The saturation field of the spin-1 Heisenberg ladder with staggered dimerization

Each cell n ∈ ℤ has spins aₙ and bₙ of length 1 (ħ = 1), and

H = H₀ − h Sᶻ_total, with H₀ = Σₙ [bₙ·aₙ₊₁ − 0.5 aₙ·bₙ₊₁ + 0.5 aₙ·bₙ].

Bracket h_sat, the least h at which the polarized state is a ground state.

Bounds are rounded outwards (lower ones down, upper ones up), but values after ≈ are rounded to the nearest.

The polarized state has ⟨H₀⟩ = 1 − 0.5 × 1 + 0.5 × 1 = 1 per cell. A magnon (one spin lowered by a step) of momentum k costs an eigenvalue of h + T, where the Hermitian matrix T has

T_aa = −1, T_bb = −1, T_ab = 0.5 + e^(−ik) − 0.5 e^(ik).

With u = cos k, det(h + T) = h² − 2h + 2u² − 0.5u − 1.5. This is h(h − 2) at k = 0 and (h − 1)² at k = π. Over all k, the largest root in h occurs at cos k = 1/8. Below it a magnon lowers the energy, so h_sat ≥ h₁ = (8 + 9√2)/8 ≈ 2.59099.

For each spin let ν = s − Sᶻ and β = S⁺/√(2s). Then, summing the quadratic form over sites, H = const + β†(h + T)β + V, with

V = Σₙ [ν(bₙ)ν(aₙ₊₁) − 0.5 ν(aₙ)ν(bₙ₊₁) + 0.5 ν(aₙ)ν(bₙ) + (h − 1) ν(aₙ)(ν(aₙ) − 1)/2 + (h − 1) ν(bₙ)(ν(bₙ) − 1)/2].

Magnons attract through ν(aₙ)ν(bₙ₊₁), so h₁ might not suffice.

From above, H is the sum of the translates of

K = b₁·a₂ − (1/2) a₁·b₂ + (1/4) (a₁·b₁ + a₂·b₂) − h[(1/2) (aᶻ₁ + aᶻ₂ + bᶻ₁ + bᶻ₂)],

whose polarized state lies below all its states with 1, 2, 3 and 4 magnons beyond h ≈ 4.5414, 3.539, 2.359 and 1.770 respectively (no larger number needs more than the highest of these), so h_sat ≤ 4.542. Adding to K the best terms that cancel between translates gives 2.59100.

So 2.59099 ≤ h_sat ≤ 2.59100, which is within 0.00001 of h₁. The upper bound comes from K with the best terms added, by a separate certificate that is not printed.

With coupling g on aₙ·bₙ, the cluster b₁…a₄ confirms each h₁ as h_sat to 0.00001:

g | h₁ | reached at
0.25 | (12 + 3√66)/16 ≈ 2.2733 | cos k = 1/16
0.75 | (20 + 3√82)/16 ≈ 2.9479 | cos k = 3/16
1 | (6 + 3√6)/4 ≈ 3.3371 | cos k = 1/4
1.5 | (16 + 3√34)/8 ≈ 4.1866 | cos k = 3/8
2 | (5 + 3√3)/2 ≈ 5.0981 | cos k = 1/2